Charge transfer with four strictly correlated electrons on 7 sites of a simple cubic lattice

A finite lattice model has four electrons, at most two per site. The sites are A (1,0,0), B (0,1,0), C (1,1,0), D (6,1,0), E (6,0,1), F (5,1,1), G (6,1,1). The Coulomb pair energy 36/r is rounded to w = 36, 25, 9, 8, 7, 7, 7, 6, 6, 6 at squared distances r² = 1, 2, 17, 18, 25, 26, 27, 36, 37, 38. A pair on one site has w = 50. For 0 ≤ x ≤ 1 the mean occupations are ρ = A 0.8, B x, C 0.5, D x, E 1 − x, F 1.3 − x, G 0.4. A plan is a mixture of configurations (lists of occupied sites) with these means, and V(x) is the least mean repulsion of any plan.

The pair energies are
   A  B  C  D  E  F  G
A 50 25 36  7  7  8  7
B    50 36  6  6  7  6
C       50  7  7  9  7
D          50 25 25 36
E             50 25 36
F                50 36
G                   50

Lower bounds. For a potential u on the sites, let c be the least of repulsion minus summed u over the 161 configurations. Averaging over a plan gives V(x) ≥ c + Σ u_i ρ_i(x), a line of slope u_B + u_D − u_E − u_F. Each u below is optimal at the stated x, and a configuration that attains c is in brackets.
1. At x = 0, u = (13, 0, 14, 19, 30, 45, 41) has c = 78 − 88 = −10 (ABEF) and Σuρ = 122.3 − 56x, so V ≥ 112.3 − 56x.
2. At x = 1, u = (30, 28, 41, 11, 0, 2, 11) has c = 117 − 110 = 7 (ABCD) and Σuρ = 51.5 + 37x, so V ≥ 58.5 + 37x.
3. Lines 1 and 2 cross at x ≈ 0.58, where u = (2, 0, 14, 8, 8, 11, 19) has c = 78 − 21 = 57 (ABDF) and Σuρ = 38.5 − 11x, so V ≥ 95.5 − 11x.
4. Lines 1 and 3 cross at x ≈ 0.37, where u = (13, 0, 14, 19, 19, 22, 30) has c = 78 − 54 = 24 (ABDF) and Σuρ = 77 − 22x, so V ≥ 101 − 22x.
5. Lines 2 and 3 cross at x ≈ 0.77, where u = (19, 17, 31, 0, 0, 3, 11) has c = 117 − 78 = 39 (ABCG) and Σuρ = 39 + 14x, so V ≥ 78 + 14x.
6. Lines 1 and 4 cross at x ≈ 0.33, where u = (13, 0, 14, 19, 30, 33, 41) has c = 78 − 76 = 2 (ABEF) and Σuρ = 106.7 − 44x, so V ≥ 108.7 − 44x.
7. Lines 2 and 5 cross at x ≈ 0.85, where u = (19, 17, 30, 0, 0, 2, 11) has c = 117 − 77 = 40 (ABCG) and Σuρ = 37.2 + 15x, so V ≥ 77.2 + 15x.

Upper bounds. At both ends, and wherever the highest line changes, a plan attains it:
x = 0: 0.3 ACEF + 0.3 AEFF + 0.2 AEFG + 0.2 CEFG costs 0.3·92 + 0.3·123 + 0.2·119 + 0.2·120 = 112.3.
Lines 1 and 6, x = 3.6/12 = 0.3: 0.3 ABFG + 0.3 ACEF + 0.2 CDEF + 0.1 ADEF + 0.1 AEFG costs 0.3·89 + 0.3·92 + 0.2·98 + 0.1·97 + 0.1·119 = 95.5.
Lines 6 and 4, x = 7.7/22 = 0.35: 0.35 ABFG + 0.25 ACEF + 0.2 CDEF + 0.15 ADEF + 0.05 ACEG costs 0.35·89 + 0.25·92 + 0.2·98 + 0.15·97 + 0.05·100 = 93.3.
Lines 4 and 3, x = 5.5/11 = 0.5: 0.4 ABFG + 0.2 ACDE + 0.2 CDEF + 0.1 ABDF + 0.1 ACEF costs 0.4·89 + 0.2·89 + 0.2·98 + 0.1·78 + 0.1·92 = 90.
Lines 3 and 5, x = 17.5/25 = 0.7: 0.3 ABFG + 0.3 ACDE + 0.2 ABDF + 0.1 BCDF + 0.1 BCDG costs 0.3·89 + 0.3·89 + 0.2·78 + 0.1·90 + 0.1·98 = 87.8.
Lines 5 and 7, x = 0.8: 0.4 ABDF + 0.2 ACDE + 0.2 BCDG + 0.1 ABCG + 0.1 ABFG costs 0.4·78 + 0.2·89 + 0.2·98 + 0.1·117 + 0.1·89 = 89.2.
Lines 7 and 2, x = 18.7/22 = 0.85: 0.45 ABDF + 0.2 BCDG + 0.15 ABCG + 0.15 ACDE + 0.05 ABDG costs 0.45·78 + 0.2·98 + 0.15·117 + 0.15·89 + 0.05·87 = 89.95.
x = 1: 0.3 ABCD + 0.3 ABDF + 0.2 ABDG + 0.2 BCDG costs 0.3·117 + 0.3·78 + 0.2·87 + 0.2·98 = 95.5.
Mixing neighbouring plans attains it in between, so V is exact throughout. Its greatest sag below its end-to-end chord is 13.9, and relative to that the largest gap was 66% with 2 lines, 13% with 3 or 4, 2.8% with 5 and 0.34% with 6.

At a kink two potentials are optimal, so their difference stops a combination of counts n from fluctuating:
x | slope | in every optimal plan
0.3 | −56 → −44 | n(F) = 1
0.35 | −44 → −22 | n(EFG) = 2
0.5 | −22 → −11 | n(BC) = 1
0.7 | −11 → 14 | n(ABC) = 2
0.8 | 14 → 15 | n(CF) = 1
0.85 | 15 → 37 | n(EFG) = 1
For any bias b between −11 and 14, V(x) − bx is least at x = 0.7.